Klein–Gordon levels of a spinless particle in the Yukawa potential, from both sides

In the continuum in two dimensions (ħ = c = 1, unit mass), (E − V)²ψ = (1 − ∇²)ψ with V = −1.2e^(−0.02r)/r. The less singular solution is taken at r = 0. Bound the lowest positive E for |m| = 2, |m| = 3 and |m| = 4. Errors are relative to the binding energy 1 − E.

Bounds are rounded outwards (lower ones down, upper ones up). Errors come from the printed numbers.

In each sector, and for any φ(r), completing a square gives 1 − ∇² ≥ M = 1 + φ′ + (2|m| + 1)φ/r − φ². A solution needs (E − V)² ≥ M somewhere, and V ≤ 0, so E ≥ inf L with L = V + √M. From above, a trial energy E < 1 is at or above the level once ⟨(E − V)²⟩ ≥ 1 + ⟨p²⟩ in some state, so any reduced radial function u gives E ≤ ⟨V⟩ + √(1 + ⟨p²⟩ − ⟨V²⟩ + ⟨V⟩²). From a simple start, and with coefficients from convex optimization, each step adds the term that does best and can be rounded and proved in interval arithmetic, with near ties going to the shorter formula. A few of the others, picked by rank, are compared with it, using unrounded and uncertified optima. The tables give L at a few radii, the lower bound's error, and the time to round and prove it. Errors are measured from the middle of a validated node count's interval.

Take |m| = 2. As V ≥ −1.2/r, N = ½ + √(4 − 1.44) ≈ 2.10000 gives E ≥ N/√(N² + 1.44) ≥ 0.868 (21%).
1. With φ = 0.53/r + 0.46, M = 1.8391/r² + 1.8124/r + 0.7884 and L ≥ 0.8869, tightest at r ≈ 3.1.
2. Adding r e^(−0.2r) removes 87% of the error. That gain would be 99% as large with 1/(20 + r) and 53% with r/(400 + r²). With φ = 0.44/r + 0.454 + 0.0166r e^(−0.2r), M = 1.5664/r² + 1.87048/r + 0.793884 + 0.084992e^(−0.2r) − 0.0183928r e^(−0.2r) − 0.00027556r²e^(−0.4r) and L ≥ 0.89056, tightest at r ≈ 1.7 and 5.5.
3. Adding 1/(20 + r) removes 40% of the error. That gain would be 89% as large with r/(400 + r²) and 22% with r/√(0.04 + r²). With φ = 0.405/r + 0.454 + 0.0055r e^(−0.2r) + 0.672/(20 + r), φ′ + 5φ/r = 1.62/r² + 2.27/r + 0.0011(30 − r)e^(−0.2r) + 2.688(25 + r)/(r(20 + r)²) and L ≥ 0.89077, tightest at r ≈ 1.1 and 4.7.
4. Adding 1/(10 + r) removes 99% of the error. That gain would be 99.8% as large with r e^(−0.05r) and 60% with e^(−0.5r). With φ = 0.40002/r + 0.4538 − 0.00202r e^(−0.2r) + 2.354/(20 + r) − 0.761/(10 + r), φ′ + 5φ/r = 1.60008/r² + 2.269/r + 0.000404(r − 30)e^(−0.2r) + 9.416(25 + r)/(r(20 + r)²) − 1.522(25 + 2r)/(r(10 + r)²) and L ≥ 0.8910838, tightest at r ≈ 0.49, 2.8 and 6.8.
A node count gives 0.89108799 < E < 0.89108800.
step | L(1) | L(2.7) | L(4.7) | L(7.4) | L(10) | error | time
1 | 0.9309 | 0.8873 | 0.8889 | 0.8931 | 0.8957 | 3.8% | 50 ms
2 | 0.89381 | 0.89095 | 0.89065 | 0.89109 | 0.89307 | 0.48% | 0.1 s
3 | 0.89080 | 0.89097 | 0.89078 | 0.89133 | 0.89256 | 0.29% | 0.2 s
4 | 0.8910881 | 0.8910839 | 0.8910857 | 0.8910846 | 0.8911089 | 0.0039% | 0.4 s
u = r^(5/2) e^(−0.58r) has ⟨p²⟩ = 0.3364, ⟨V⟩ ≈ −0.2555931 and ⟨V²⟩ ≈ 0.0845971, so the root is about 1.1476632 and E ≤ 0.89208 (0.91%). u = r^2.09 e^(−0.491r) has ⟨p²⟩ ≈ 0.347862958, ⟨V⟩ ≈ −0.259128628 and ⟨V²⟩ ≈ 0.092011635, so the root is about 1.150216923 and E ≤ 0.89108830 (0.00028%). The Schrödinger level, near 0.9074 with its rest mass, is too high by about 15%.

Take |m| = 3. As V ≥ −1.2/r, N = ½ + √(9 − 1.44) ≈ 3.24955 gives E ≥ N/√(N² + 1.44) ≥ 0.9380 (54%).
1. With φ = 0.7/r + 0.29, M = 3.71/r² + 1.624/r + 0.9159 and L ≥ 0.9569, tightest at r ≈ 7.7 and ∞.
2. Adding r/(50 + r) removes 92% of the error. That gain would be 97% as large with e^(−0.02r). With φ = 0.251/r + 0.351 − 0.07r/(50 + r), M = 1.442999/r² + 2.280798/r + 0.876799 − 0.52486/(50 + r) + 0.04914r/(50 + r) + 0.07r/(50 + r)² − 0.0049r²/(50 + r)² and L ≥ 0.95947, tightest at r ≈ 8.9.
3. Adding e^(−0.05r) removes 99.7% of the error. That gain would be 99% as large with r e^(−0.02r). With φ = 0.25046/r + 0.36912 − 0.08995r/(50 + r) − 0.023528e^(−0.05r), φ′ + 7φ/r = 1.50276/r² + 2.58384/r − 0.08995(400 + 7r)/(50 + r)² + 0.0011764(r − 140)e^(−0.05r)/r and L ≥ 0.95969225, tightest at r ≈ 6.2 and 13.
A node count gives 0.959692875 < E < 0.959692876.
step | L(4) | L(6.8) | L(10) | L(15) | L(20) | error | time
1 | 0.9696 | 0.9573 | 0.9579 | 0.9609 | 0.9630 | 6.9% | 40 ms
2 | 0.96047 | 0.95958 | 0.95949 | 0.95981 | 0.96022 | 0.55% | 0.1 s
3 | 0.95969431 | 0.95969232 | 0.95969252 | 0.95969240 | 0.95969618 | 0.0016% | 0.3 s
u = r^(7/2) e^(−0.37r) has ⟨p²⟩ = 0.1369, ⟨V⟩ ≈ −0.1052548 and ⟨V²⟩ ≈ 0.0136899, so the root is about 1.0650299 and E ≤ 0.959776 (0.21%). u = r^3.22 e^(−0.336r) has ⟨p²⟩ ≈ 0.133540665, ⟨V⟩ ≈ −0.103666759 and ⟨V²⟩ ≈ 0.013552329, so the root is about 1.063360302 and E ≤ 0.95969355 (0.0017%).

Take |m| = 4. As V ≥ −1.2/r, N = ½ + √(16 − 1.44) ≈ 4.31576 gives E ≥ N/√(N² + 1.44) ≥ 0.9634 (123%).
1. With φ = 1.3/r + 0.19, M = 8.71/r² + 1.216/r + 0.9639 and L ≥ 0.9817, tightest at r ≈ 14 and ∞.
2. Adding r e^(−0.05r) removes 94% of the error. That gain would be 99% as large with r/(400 + r²). With φ = 0.55/r + 0.18 + 0.00732r e^(−0.05r), M = 4.0975/r² + 1.422/r + 0.9676 + 0.065148e^(−0.05r) − 0.0030012r e^(−0.05r) − 0.0000535824r²e^(−0.1r) and L ≥ 0.98346, tightest at r ≈ 9.9 and 21.
3. Adding r/(50 + r) removes 39% of the error. That gain would be 72% as large with 1/√r. With φ = 0.26/r + 0.244 + 0.00303r e^(−0.05r) − 0.0634r/(50 + r), φ′ + 9φ/r = 2.08/r² + 2.196/r + 0.0001515(200 − r)e^(−0.05r) − 0.0634(500 + 9r)/(50 + r)² and L ≥ 0.983506, tightest at r ≈ 7.5 and 19.
A node count gives 0.98357947 < E < 0.98357948.
step | L(7) | L(13) | L(18) | L(25) | L(40) | error | time
1 | 0.9979 | 0.9819 | 0.9822 | 0.9840 | 0.9864 | 11% | 50 ms
2 | 0.98418 | 0.98353 | 0.98349 | 0.98353 | 0.98487 | 0.73% | 0.1 s
3 | 0.983514 | 0.983560 | 0.983509 | 0.983597 | 0.984398 | 0.45% | 0.2 s
u = r^(9/2) e^(−0.26r) has ⟨p²⟩ = 0.0676, ⟨V⟩ ≈ −0.0493660 and ⟨V²⟩ ≈ 0.0029892, so the root is about 1.0329801 and E ≤ 0.983615 (0.22%). u = r^4.16 e^(−0.244r) has ⟨p²⟩ ≈ 0.06971987, ⟨V⟩ ≈ −0.05039003 and ⟨V²⟩ ≈ 0.00316316, so the root is about 1.03397092 and E ≤ 0.9835809 (0.0087%).

Without the node counts, the best bounds above put the steps from one of these levels to the next between 0.0686039 and 0.0686098, and between 0.023812 and 0.023889.